Two-electron density-matrix bounds for triplet CuB, (10e, 8o)

The bond length is set to 1.85 Å. H is the Coulomb Hamiltonian of 10 electrons in the 8 natural orbitals of a ³B₁ CASSCF/cc-pVDZ solution, with 12 inner orbitals (7 a₁, 1 a₂, 2 b₁, 2 b₂) kept full. This finite model is defined by its integrals in double precision, and its lower bounds say nothing about the continuum.

Orbitals (C2v labels; main atomic weights; outer means beyond the valence shells):
1 (b₁): Cu 3dπ
2 (a₁): σ; B 2s 74%, Cu 4s 15%
3 (b₂): Cu 3dπ
4 (a₁): Cu 3dσ
5 (b₁): B 2pπ
6 (a₁): σ on B; B 2p 69%, B 2s 19%
7 (a₁): partly outer Cu dσ
8 (b₂): outer Cu dπ

The determinant Φ with occupations |22221100⟩ and unpaired spins up lies at −1663.4943 hartree. E is H's lowest triplet eigenvalue, in millihartree (mEh) from there, and −E will be called the correlation energy. How closely does each positivity condition bound E, and what does it forbid?

Energy bounds are rounded outwards (lower ones down, upper ones up). The gaps and percentages that follow come from the printed numbers, and are rounded down where marked ≥.

⟨H⟩ is linear in the one- and two-electron density matrices (the moments), so its minimum under conditions that every state obeys is a lower bound, here certified in interval arithmetic. The minimizing moments are called the optimum. With annihilators a, occupations n = a†a and their total N, ⟨B†B⟩ ≥ 0 for any linear combination B of monomials aa (D), a†a† (Q) or a†a (G). For aaa (T1) or a†aa (T2), the three-electron terms cancel in ⟨B†B + BB†⟩ ≥ 0. With S_z = S = 1, the sum rules are ⟨X(N↑ − 6)⟩ = ⟨X(N↓ − 4)⟩ = ⟨XS₊⟩ = 0 for X = 1 or a†a. They fix 15 ↑↑, 24 ↑↓ and 6 ↓↓ electron pairs, and 1, 8 and 6 hole pairs. The 876 distinct moments fill blocks of these sizes.
operators | A₁ | A₂ | B₁ | B₂
D, Q, ΔS_z = 0 | 24 | 8 | 16 | 16
D, Q, ΔS_z = ±1 | 8 | 4 | 8 | 8
G, ΔS_z = 0 | 48 | 16 | 32 | 32
G, ΔS_z = ±1 | 24 | 8 | 16 | 16
T1, ΔS_z = ±1/2 | 64 | 48 | 56 | 56
T1, ΔS_z = ±3/2 | 12 | 16 | 14 | 14
T2, ΔS_z = ±1/2 | 224 | 144 | 184 | 184
T2, ΔS_z = ±3/2 | 64 | 48 | 56 | 56

H couples Φ by V = 327 mEh to a function with occupations |22111111⟩ that lies Δ = 2764 above it, so those two alone reach about Δ/2 − √(V² + Δ²/4) = −38. Full CI (384 ³B₁ functions) gives a state Ψ with the leading weights |22221100⟩ 0.977, |22111111⟩ 0.011, |22201120⟩ 0.0043, |22021102⟩ 0.0036, |12212110⟩ 0.00091, |12122101⟩ 0.00071 and occupations 1.998, 1.998, 1.981, 1.979, 1.002, 1.001, 0.023, 0.020. Ψ proves E ≤ −65.6402 and is numerically exact, so a lower bound's gap to that is its own slack. Among cheaper upper bounds, CISD (81 functions) gives −63.0, CISDT (226 functions) gives −65.10 and CISDTQ (350 functions) gives −65.606, with excitations counted by orbital occupations.

In the ladder, Pauli caps each spin orbital at one electron. An eigenvalue is the least value of a condition's mean square over B with coefficients of norm 1, and the last column has those below −10⁻⁵ of the next two conditions, at each optimum.
conditions | E ≥ | gap | gap over −E | seconds | eigenvalues
D | −10955 | 10889.3598 | 16589% | 0.5 | Q −4.0, G −21
D+Pauli | −9040 | 8974.3598 | 13672% | 0.7 | Q −1.0, G −8.0
DQ | −339 | 273.3598 | 416% | 0.7 | G −0.69, T1 −0.16
DG | −73.37 | 7.7298 | 12% | 0.8 | Q −0.010, T1 −0.0080
DQG | −68.45 | 2.8098 | 4.3% | 0.9 | T1 −0.0017, T2 −0.0032
DQG+T1 | −66.972 | 1.3318 | 2.0% | 1.7 | T2 −0.00083
DQG+T2 | −65.7790 | 0.1388 | 0.21% | 13 | –
DQG+T1+T2 | −65.7784 | 0.1382 | 0.21% | 12 | –

D alone lets orbital 4 [Cu 3dσ] hold 4.09 electrons, and Pauli closes 18% of the D gap.

The D+Pauli optimum violates Q, for example on orbitals 1 [Cu 3dπ] and 5 [B 2pπ]. For B = a†₁↑a†₅↑, B†B = (1−n₁↑)(1−n₅↑) = 1 − n₁↑ − n₅↑ + n₁↑n₅↑ has the rounded mean 0.000 in Ψ, but −1.000 in that optimum. In all, Q closes 97% of the D+Pauli gap. Imposing this inequality alone gives E ≥ −9028, or 0.1% of the gain from Q. All of Q on these 2 orbitals gives E ≥ −8647, or 4.5% of that gain.

The DQ optimum violates G, for example on orbitals 1 [Cu 3dπ] and 6 [σ on B]. For B = a†₁↑a₆↓, B†B = (1−n₁↑)n₆↓ = n₆↓ − n₁↑n₆↓ has the rounded mean 0.000 in Ψ, but −0.030 in that optimum. In all, G closes 99% of the DQ gap. Imposing this inequality alone gains next to nothing. All of G on these 2 orbitals gains next to nothing.

The DG optimum violates Q, for example on orbitals 3 [Cu 3dπ] and 8 [outer Cu dπ]. Take B₁ = a†₈↑a†₈↓ and B₂ = a†₃↑a†₃↓.
rounded mean of | Ψ | DG
B₁†B₁ = (1−n₈↑)(1−n₈↓) = 1 − n₈↑ − n₈↓ + n₈↑n₈↓ | 0.9841 | 0.9837
B₂†B₂ = (1−n₃↑)(1−n₃↓) = 1 − n₃↑ − n₃↓ + n₃↑n₃↓ | 0.0039 | 0.0017
B₁†B₂ = a₈↓a₈↑a†₃↑a†₃↓ = a†₃↑a†₃↓a₈↓a₈↑ | −0.0600 | −0.0683
In the last column the cross term's size exceeds the Cauchy–Schwarz limit √(0.9837×0.0017) = 0.0409. For B = B₁ + 10B₂, ⟨B†B⟩ = 0.9837 + 100×0.0017 − 20×0.0683 = −0.2123, against 0.1741 in Ψ. In all, Q closes 64% of the DG gap. Imposing this 2×2 block alone gives E ≥ −72.83, or 11% of the gain from Q. All of Q on these 2 orbitals gives E ≥ −72.81, or 11% of that gain.

The DQG optimum violates T1, for example on orbitals 2 [σ], 5 [B 2pπ] and 6 [σ on B]. For B = a₆↓a₅↓a₂↓ (braces are anticommutators), {B†, B} = n₂↓n₅↓n₆↓ + (1−n₂↓)(1−n₅↓)(1−n₆↓) = 1 − n₂↓ − n₅↓ − n₆↓ + n₂↓n₅↓ + n₂↓n₆↓ + n₅↓n₆↓ has the mean 0.0008 in Ψ, but −0.0006 in that optimum. In all, T1 closes 53% of the DQG gap. Imposing this inequality alone gives E ≥ −68.40, or 3.4% of the gain from T1. All of T1 on these 3 orbitals gives E ≥ −68.40, or 3.4% of that gain.

The DQG optimum violates T2, for example on orbitals 2 [σ], 3 [Cu 3dπ], 4 [Cu 3dσ], 7 [partly outer Cu dσ] and 8 [outer Cu dπ]. Take B₁ = a†₂↓a₈↓a₇↓ and B₂ = a†₂↓a₄↓a₃↓.
rounded mean of | Ψ | DQG
{B₁†, B₁} = (1−n₂↓)n₇↓n₈↓ + n₂↓(1−n₇↓)(1−n₈↓) = n₂↓ − n₂↓n₇↓ − n₂↓n₈↓ + n₇↓n₈↓ | 0.9811 | 0.9822
{B₂†, B₂} = (1−n₂↓)n₃↓n₄↓ + n₂↓(1−n₃↓)(1−n₄↓) | 0.0039 | 0.0013
{B₁†, B₂} = [(1−n₂↓) + n₂↓]a†₇↓a†₈↓a₄↓a₃↓ = a†₇↓a†₈↓a₄↓a₃↓ | 0.0482 | 0.0477
In the last column the cross term's size exceeds the Cauchy–Schwarz limit √(0.9822×0.0013) = 0.0357. For B = B₁ − 15B₂, ⟨B†B + BB†⟩ = 0.9822 + 225×0.0013 − 30×0.0477 = −0.1563, against 0.4126 in Ψ. In all, T2 closes 95% of the DQG gap. Imposing this 2×2 block alone gives E ≥ −68.39, or 2.2% of the gain from T2. All of T2 on these 5 orbitals gives E ≥ −67.415, or 39% of that gain.

The DQG+T1 optimum violates T2, for example on orbitals 3 [Cu 3dπ] and 8 [outer Cu dπ]. For B = a†₈↑a₈↓a₃↓, {B†, B} = n₃↓(1−n₈↑)n₈↓ + (1−n₃↓)n₈↑(1−n₈↓) = n₈↑ − n₃↓n₈↑ + n₃↓n₈↓ − n₈↑n₈↓ has the mean 0.00008 in Ψ, but −0.00008 in that optimum. In all, T2 closes 90% of the DQG+T1 gap. Imposing this inequality alone gains next to nothing. All of T2 on these 2 orbitals gains next to nothing.

The optima's moments, here and above, are uncertified. In this selection, n with no arrow counts both spins, and S is an orbital's spin.
rounded mean of | Ψ | DQG+T1+T2 | DQG+T1 | DQG | DQ
n₁ | 1.998 | 1.998 | 1.997 | 1.997 | 1.802
n₂ | 1.998 | 1.998 | 1.997 | 1.996 | 1.943
n₃ | 1.981 | 1.980 | 1.979 | 1.979 | 1.874
n₄ | 1.979 | 1.978 | 1.977 | 1.977 | 1.865
n₅ | 1.002 | 1.002 | 1.003 | 1.003 | 1.177
n₆ | 1.001 | 1.001 | 1.001 | 1.002 | 1.080
n₇ | 0.023 | 0.023 | 0.024 | 0.024 | 0.133
n₈ | 0.020 | 0.020 | 0.021 | 0.021 | 0.126
a†₇↑a†₇↓a₄↓a₄↑ | −0.066 | −0.066 | −0.067 | −0.069 | −0.224
a†₈↑a†₈↓a₃↓a₃↑ | −0.060 | −0.060 | −0.062 | −0.064 | −0.237
a†₇↑a†₇↓a₂↓a₂↑ | −0.018 | −0.018 | −0.020 | −0.027 | −0.095
S₅·S₆ | 0.249 | 0.249 | 0.249 | 0.249 | 0.189
S₄·S₇ | −0.009 | −0.009 | −0.009 | −0.008 | 0.003

So −65.7784 ≤ E ≤ −65.6402. CISD provably holds at least 63.0/68.45 ≥ 92.0% of the correlation energy by DQG, and 63.0/65.7784 ≥ 95.7% by DQG+T1+T2.